Ising model on the hcp lattice, with J₁, J₁′, J₂, J₃, J₄′ and h

The infinite hcp lattice consists of the integer points (x, y, z) with x − y ≡ 0 mod 3 for even z and x − y ≡ 1 mod 3 for odd z, with metric R² = x² + xy + y² + 2z². Each site has a spin σ = ±1, and H = Σ J σᵢσⱼ − Σ h σᵢ, counting each pair once, with couplings labelled by symmetry class.

class | R² | example | pairs per site
1 | 3 | (0,0,0) to (1,1,0), Δz = 0 | 3
1′ | 3 | (0,0,0) to (1,0,1), Δz = ±1 | 3
2 | 6 | (0,0,0) to (0,2,1) | 3
3 | 8 | (0,0,0) to (0,0,2) | 1
4′ | 9 | (0,0,0) to (3,0,0), Δz = 0 | 3

Bound the ground-state energy per site, E₀, for (J₁, J₁′, J₂, J₃, J₄′, h) = (10, 1, 4, −3, 1, 80), (5, 4, 1, −3, 1, 33), (3, 2, 1, −1, 1, 41) and (−10, 3, −6, 8, 7, 4).

With spatial averages M = ⟨σ⟩ and C = ⟨σᵢσⱼ⟩, the energy per site is E = 3J₁C₁ + 3J₁′C₁′ + 3J₂C₂ + J₃C₃ + 3J₄′C₄′ − hM. An inequality that holds in every state of a small cluster can be averaged over all the cluster's symmetry images. That makes it a linear constraint on these moments in any configuration, periodic or not. Below, a, b, c, … are the values on a cluster's sites, in order, and brackets give the classes of their pairs. Each step adds a constraint that the last optimum violates, and minimizes E again. The steps were picked from a wider search, with the final certificate known.

For (10, 1, 4, −3, 1, 80), E = −80M + 30C₁ + 3C₁′ + 12C₂ − 3C₃ + 3C₄′. Term by term, E ≥ −131 at the moments (M, C₁, C₁′, C₂, C₃, C₄′) = (1, −1, −1, −1, 1, −1).
On the pair a (0,0,0), b (1,1,0) [in class 1], L₁ = ⟨(1−a)(1−b)⟩ = 1 − 2M + C₁ ≥ 0. It was −2 at the last optimum; now linear programming gives E ≥ −71 at (1, 1, −1, −1, 1, −1).
On (0,0,0), (0,2,1) [in class 2], L₂ = ⟨(1−a)(1−b)⟩ = 1 − 2M + C₂ ≥ 0. It was −2; now E ≥ −51 at (0, −1, −1, −1, 1, −1).
On the equilateral triangle a (0,0,0), b (3,0,0), c (0,3,0) [all pairs in class 4′], ⟨(a+b+c)²⟩ = 3 + 6C₄′ ≥ 1, as the sum is odd, so L₃ = 1 + 3C₄′ ≥ 0. It was −2; now E ≥ −49 at (0, −1, −1, −1, 1, −1/3).
On (0,0,0), (1,1,0), (−1,2,0) [all pairs in class 1], (a+b+c)² ≥ 1 gives L₄ = 1 + 3C₁ ≥ 0. It was −2; now E ≥ −143/3 at (1/3, −1/3, −1, −1/3, 1, −1/3).
On (0,0,0), (1,0,1) [in class 1′], L₅ = ⟨(1−a)(1−b)⟩ = 1 − 2M + C₁′ ≥ 0. It was −2/3; now E ≥ −137/3 at (1/3, −1/3, −1/3, −1/3, 1, −1/3).
On the centred triangle a (0,0,0), b (3,0,0), c (1,1,0), d (0,3,0) [ac, bc, cd in class 1; ab, ad, bd in 4′], ⟨(a+b+c+d−1)²⟩ = 5 − 8M + 6C₁ + 6C₄′ ≥ 1, so L₆ = 2 − 4M + 3C₁ + 3C₄′ ≥ 0. It was −4/3; now E ≥ −133/3 at (1/3, −1/3, −1/3, −1/3, 1, 1/9).
On the regular tetrahedron a (2,−1,0), b (0,0,0), c (1,1,0), d (1,0,1) [ab, ac, bc in 1; ad, bd, cd in 1′], ⟨(a+b+c+d−1)²⟩ = 5 − 8M + 6C₁ + 6C₁′ ≥ 1, so L₇ = 2 − 4M + 3C₁ + 3C₁′ ≥ 0. It was −4/3; now E ≥ −43 at (1/2, 0, 0, 0, 1, 0).
On a (2,−1,0), b (0,0,0), c (3,0,0), d (1,1,0), e (1,0,1) [ab, ac, ad, bd, cd in 1; ae, be, de in 1′; ce in 2; bc in 4′], ⟨(a+b+c+d+e−2)²⟩ = 9 − 20M + 10C₁ + 6C₁′ + 2C₂ + 2C₄′ ≥ 1, so L₈ = 4 − 10M + 5C₁ + 3C₁′ + C₂ + C₄′ ≥ 0. It was −1; now E ≥ −379/9 at (1/3, −1/3, 11/27, −1/3, 1, 1/9).
On the sites of L₇, ⟨(a+b+c−d−1)²⟩ = 5 − 4M + 6C₁ − 6C₁′ ≥ 1, so L₉ = 2 − 2M + 3C₁ − 3C₁′ ≥ 0. It was −8/9; now E ≥ −42 at (1/2, 0, 1/3, 0, 1, 0).
The certificate is E + 42 = (177/8)L₁ + (87/8)L₂ + (5/8)L₆ + (9/8)L₈ + (1/8)L₉ + 3(1 − C₃), in which no term is negative. From above, a search of periodic cells suggests σ = −1 only at (0,0,0), (2,1,1), with periods (0,0,2), (2,2,0), (−2,4,0) (8-site cell). Per cell 12 of 24, 8 of 24, 12 of 24, 0 of 8 and 12 of 24 pairs are antiparallel, which matches the optimum, so E₀ = −42.
Relative to the ordering energy (a uniformly random configuration’s energy minus this one’s), 42, the gap went 212%, 69%, 21%, 17%, 13%, 8.7%, 5.6%, 2.4%, 0.26%, 0, and dropping one constraint reopens it to 9.4% (L₁), 50% (L₂), 1.3% (L₆), 2.4% (L₈) or 0.26% (L₉). The simpler choice of σ = −1 only where 2x + 3z ≡ 0 mod 6 (6-site cell) has moments (2/3, 1/3, 1/3, 1/3, 1, 1), so the certificate's nonzero terms are L₆ = 10/3, L₈ = 4/3 and L₉ = 2/3, and it lies (5/8)·(10/3) + (9/8)·(4/3) + (1/8)·(2/3) = 11/3 above the lower bound.

For (5, 4, 1, −3, 1, 33), E = −33M + 15C₁ + 12C₁′ + 3C₂ − 3C₃ + 3C₄′. With L₁ to L₉, E ≥ −69/4 at (1/4, 1/6, −1/2, −1/2, 1, −1/3).
On the tetrahedron a (0,0,0), b (3,0,0), c (1,1,0), d (1,0,1) [ac, bc in 1; ad, cd in 1′; bd in 2; ab in 4′], ⟨(a+b+c+d−1)²⟩ = 5 − 8M + 4C₁ + 4C₁′ + 2C₂ + 2C₄′ ≥ 1, so L₁₀ = 2 − 4M + 2C₁ + 2C₁′ + C₂ + C₄′ ≥ 0. It was −1/2; now E ≥ −17 at (1/3, 1/9, −1/3, −1/3, 1, 1/9).
The certificate is E + 17 = 2L₅ + (1/2)L₇ + (5/2)L₈ + (1/2)L₁₀ + 3(1 − C₃). Take σ = −1 only where x − y ≡ 0, 4 mod 9 (6-site cell). Per cell 8 of 18, 12 of 18, 8 of 18, 0 of 6 and 12 of 18 pairs are antiparallel, and the moments are (1/3, 1/9, −1/3, 1/9, 1, −1/3), so E₀ = −17.
Relative to the ordering energy, 17, the gap went 1.5%, 0, and dropping one constraint reopens it to 13% (L₅), 5.9% (L₇), 15% (L₈) or 1.5% (L₁₀). The simpler choice of σ = −1 only where x + y ≡ 0 mod 2 (4-site cell, B19 order) has moments (0, −1/3, −1/3, 1, 1, −1/3), so the certificate's nonzero terms are L₅ = 2/3, L₈ = 2 and L₁₀ = 4/3, and it lies 2·(2/3) + (5/2)·2 + (1/2)·(4/3) = 7 above the lower bound.

For (3, 2, 1, −1, 1, 41), E = −41M + 9C₁ + 6C₁′ + 3C₂ − C₃ + 3C₄′. With L₁ to L₁₀, E ≥ −25 at (1, 1, 1, 1, 1, −1/3).
On (0,0,0), (3,0,0) [in class 4′], L₁₁ = ⟨(1−a)(1−b)⟩ = 1 − 2M + C₄′ ≥ 0. It was −4/3; now E ≥ −107/5 at (3/5, 1/5, 1/5, 1/5, 1, 1/5).
On the regular octahedron a (0,0,0), b (1,1,0), c (−1,2,0), d (1,0,1), e (−1,1,1), f (0,2,1) [ab, ac, bc, de, df, ef in 1; ad, ae, bd, bf, ce, cf in 1′; af, be, cd in 2], ⟨(a+b+c+d+e+f−3)²⟩ = 15 − 36M + 12C₁ + 12C₁′ + 6C₂ ≥ 1, so L₁₂ = 7 − 18M + 6C₁ + 6C₁′ + 3C₂ ≥ 0. It was −4/5; now E ≥ −64/3 at (2/3, 1/3, 1/3, 1/3, 1, 1/3).
The certificate is E + 64/3 = (17/2)L₁ + (11/4)L₂ + (11/2)L₅ + 3L₁₁ + (1/12)L₁₂ + (1 − C₃). Take σ = −1 only where 4x − y ≡ 0, 7 mod 18 (12-site cell). Per cell 12 of 36, 12 of 36, 12 of 36, 0 of 12 and 12 of 36 pairs are antiparallel, which matches the optimum, so E₀ = −64/3.
Relative to the ordering energy, 64/3, the gap went 17%, 0.31%, 0, and dropping one constraint reopens it to 6.6% (L₁), 17% (L₂), 17% (L₅), 17% (L₁₁) or 0.31% (L₁₂). For general couplings the multipliers are (h − 6J₁′ − 6J₂ − 6J₄′)/2 on L₁, (6J₂ + h − 6J₁ − 6J₁′ − 6J₄′)/4 on L₂, (h − 6J₁ − 6J₂ − 6J₄′)/2 on L₅, 3J₄′ on L₁₁, (6J₁ + 6J₁′ + 6J₂ + 6J₄′ − h)/12 on L₁₂ and −J₃ on (1 − C₃). Varying J₄′ alone, the proof holds for 5/6 ≤ J₄′ ≤ 17/6. Below 5/6 the structure is beaten by σ = +1 everywhere, with moments (1, 1, 1, 1, 1, 1). Above 17/6 it is beaten by σ = −1 only at (0,0,0), (2,1,1), with periods (0,0,2), (2,2,0), (−2,4,0) (8-site cell), with moments (1/2, 0, 1/3, 0, 1, 0).

For (−10, 3, −6, 8, 7, 4), E = −4M − 30C₁ + 9C₁′ − 18C₂ + 8C₃ + 21C₄′. With L₁ to L₁₂, E ≥ −72 at (0, 1, −1, 1, −1, −1/3).
On (0,0,0), (3,0,0), (1,1,0) [ac, bc in 1; ab in 4′], (a+b−c)² ≥ 1 gives L₁₃ = 1 − 2C₁ + C₄′ ≥ 0. It was −4/3; now E ≥ −52 at (0, 1/3, −1, 1, −1, −1/3).
On (0,0,0), (0,2,1), (0,0,2) [ab, bc in 2; ac in 3], (a−b+c)² ≥ 1 gives L₁₄ = 1 − 2C₂ + C₃ ≥ 0. It was −2; now E ≥ −36 at (0, 1/3, −1, 1, 1, −1/3).
On (0,0,0), (1,1,0), (0,2,1) [ab in 1; bc in 1′; ac in 2], (b+c−a)² ≥ 1 gives L₁₅ = 1 − C₁ + C₁′ − C₂ ≥ 0. It was −4/3; now E ≥ −95/3 at (1/6, 1/3, −2/3, 0, −1, −1/3).
On (0,0,0), (0,0,2) [in class 3], L₁₆ = ⟨(1−a)(1−b)⟩ = 1 − 2M + C₃ ≥ 0. It was −1/3; now E ≥ −31 at (0, 1/3, −2/3, 0, −1, −1/3).
On (0,0,0), (1,0,1), (0,0,2) [ab, bc in 1′; ac in 3], (a+b+c)² ≥ 1 gives L₁₇ = 1 + 2C₁′ + C₃ ≥ 0. It was −4/3; now E ≥ −30 at (1/3, 1/3, −1/3, 1/3, −1/3, −1/3).
On the tetrahedron a (0,0,0), b (1,0,1), c (0,2,1), d (0,0,2) [bc in 1; ab, bd in 1′; ac, cd in 2; ad in 3], ⟨(a+b−c+d−1)²⟩ = 5 − 4M − 2C₁ + 4C₁′ − 4C₂ + 2C₃ ≥ 1, so L₁₈ = 2 − 2M − C₁ + 2C₁′ − 2C₂ + C₃ ≥ 0. It was −2/3; now E ≥ −86/3 at (0, 1/3, −1/3, 1/3, −1/3, −1/3).
On a (1,0,−1), b (0,0,0), c (3,0,0), d (1,1,0), e (−1,2,0), f (0,3,0), g (1,0,1), add these lines, whose means follow the arrows:
  −(bd + be + df + ef) − 2cd → −6C₁
  ad + dg → 2C₁′
  −(ac + ae + cg + eg) → −4C₂
  ag → C₃
  bc + bf + cf → 3C₄′
Over 2⁷ states the least sum is −4, so L₁₉ = 4 − 6C₁ + 2C₁′ − 4C₂ + C₃ + 3C₄′ ≥ 0. It was −4/3; now E ≥ −25 at (0, 1/3, 0, 0, −1, −1/3).
The certificate is E + 25 = 2L₃ + (15/4)L₁₃ + (3/2)L₁₄ + 2L₁₆ + (3/4)L₁₇ + (15/4)L₁₉. Take σ = −1 only where x − y + 3z ≡ 0, 3, 7, 10 mod 12 (8-site cell). Per cell 8 of 24, 12 of 24, 12 of 24, 8 of 8 and 16 of 24 pairs are antiparallel, which matches the optimum, so E₀ = −25.
Relative to the ordering energy, 25, the gap went 188%, 108%, 44%, 27%, 24%, 20%, 15%, 0, and dropping one constraint reopens it to 12% (L₃), 8.0% (L₁₃), 5.3% (L₁₆) or 15% (L₁₉). Dropping just L₁₄ or L₁₇ costs nothing. As C₁′ = −(3/4)L₁₃ − (1/2)L₁₄ + (1/4)L₁₇ + (1/4)L₁₉, any configuration within ε of E₀ has −(1/3)ε ≤ C₁′ ≤ (1/3)ε.

The searches whose results were kept took 1 s.